Zero-range trimers of two neutrons in a spin singlet and a ²⁰C core

Two neutrons in a spin singlet and a ²⁰C core are at rest in the continuum, with orbital angular momentum L = 0. Units are MeV and fm, with ħ²/2m = 20.74 and 1.04. The n–²⁰C and n–n pairs have zero-range s-wave forces, which act only while the third particle's wave number q is below Λ = 0.5. The scattering length is a₁ = −3, −10, −30, ∞, 50, 15 or 6 for the first, with a₂ = −18.7. Enclose the trimers' energies E = −B.

Bounds and ranges are rounded outwards (lower ends down, upper ends up), with λ and each entry of Schur's maximum rounded up. Percentage excesses come from the printed bounds.

Counting levels. Below the dimer threshold, the number of levels under −B equals the number of eigenvalues above 1 of the Skorniakov–Ter-Martirosian kernel K(q, q′) on 0 < q < Λ (Birman–Schwinger). With k = ħ²/2m, a pair ij and its spectator l have kinetic energy κp² + νq², where κ = kᵢ + kⱼ and ν = kₗ + kᵢkⱼ/κ, and d(q) is the pair's inverse scattering amplitude. Passing a particle k from a pair κ to a pair κ′ contributes w/(π sin φ) times the Legendre function Q₀(z) = artanh(1/z), where sin φ = k/√(κκ′) and w counts the exchanges:
n–²⁰C has κ = 21.78 and ν ≈ 21.73, so d₁(q) = √(0.9977q² + 0.04591B) − 1/a₁;
n–n has κ = 41.48 and ν = 11.41, so d₂(q) = √(0.2751q² + 0.02411B) − 1/a₂;
w = 1 and sin φ ≈ 0.04775 give K₁₁ ≈ 6.666 Q₀[(21.78q² + 21.78q′² + B)/(2.08qq′)]/√(d₁(q) d₁(q′));
w = √2 and sin φ ≈ 0.6900 give K₁₂ ≈ 0.6524 Q₀[(41.48q² + 21.78q′² + B)/(41.48qq′)]/√(d₁(q) d₂(q′)).
K is symmetric, and its other blocks vanish. These decimals are rounded, and everything is calculated from the unrounded κ, ν and sin φ.

Scale invariance. At B = 1/a = 0 and without the cut-off, each block multiplies q^(is − 1/2) by 2w sinh(φs)/[s sin 2φ cosh(πs/2)], with q measured in units of √κ. At s = 0 these form the matrix [1.0015, 2.1563; 2.1563, 0], whose top eigenvalue is at most λ = 2.715. It falls to 1 at s₀ ∈ [1.11729, 1.11730], so when every a is infinite there is an Efimov tower, with energy ratios tending to exp(2π/s₀) ≈ 276.9. Since Q₀ is positive and falls as B grows, Schur's test rules out levels below −B if d(q) ≥ λq√(ν/κ) for all q < Λ. Take a₁ = −30. The worst q is Λ, so B ≤ max of κ(λΛ√(ν/κ) + 1/a)² − νΛ², that is of 32.7 and 15.2.

Sharper tests. A trace of K² or K⁴ below 1 also excludes levels. For two-sided bounds, K is interpolated at n Gauss points on each of about 7 panels (more at shallower depths). Analyticity bounds the error in the Hilbert–Schmidt norm by a δ ∝ 3⁻ⁿ, and no eigenvalue moves by more. For the lowest level:
test | B ≥ | B ≤ | its excess over the best lower bound | time
Schur's test | – | 32.7 | 32065% | <0.01 s
tr K² < 1 | – | 0.276 | 171% | 0.06 s
tr K⁴ < 1 | – | 0.128 | 26% | 0.07 s
n = 7, δ ≈ 0.080 | – | 0.203 | 100% | 0.1 s
n = 10, δ ≈ 0.0030 | 0.0987 | 0.105 | 3.3% | 0.1 s
n = 14, δ ≈ 3.7×10⁻⁵ | 0.10162 | 0.10170 | 0.037% | 0.1 s
n = 19, δ ≈ 1.5×10⁻⁷ | 0.1016627 | 0.1016635 | 0.00079% | 0.2 s
At that level K's largest eigenvalues in size are about 1.000, −0.601, 0.238, −0.150 and 0.060; all but the 1 are slack in the traces. The leading eigenvector is 62% n–²⁰C and 38% n–n. As the depth below threshold shrinks, the three highest eigenvalues rise (uncertified; the trace runs over all, unrounded):
depth | first | second | third | tr K²
10 | 0.1160 | 0.00184 | 4.3×10⁻⁵ | 0.01858
1 | 0.5637 | 0.0593 | 0.00750 | 0.4398
0.1 | 1.002 | 0.2391 | 0.0603 | 1.453
0.01 | 1.182 | 0.3993 | 0.1411 | 2.139
0.001 | 1.222 | 0.4641 | 0.1940 | 2.368
1×10⁻⁵ | 1.228 | 0.4792 | 0.2142 | 2.424
1×10⁻⁷ | 1.228 | 0.4794 | 0.2146 | 2.425

The spectrum, with n = 19 (14 for the last column) and up to five levels. Depths are measured from the threshold.
a₁ | threshold B | depths of the levels | any other is shallower than
−3 | 0 | none found | 5×10⁻⁹
−10 | 0 | none found | 5×10⁻⁹
−30 | 0 | [0.1016, 0.1017] | 5×10⁻⁹
∞ | 0 | [0.1851, 0.1852] | 5×10⁻⁹
50 | 0.008712 | [0.2368, 0.2369] | 9×10⁻⁷
15 | 0.09680 | [0.3221, 0.3222] | 1×10⁻⁵
6 | 0.6050 | [0.3667, 0.3668] | 6×10⁻⁵
At a₁ = −30 the trimer is Borromean, as no pair binds.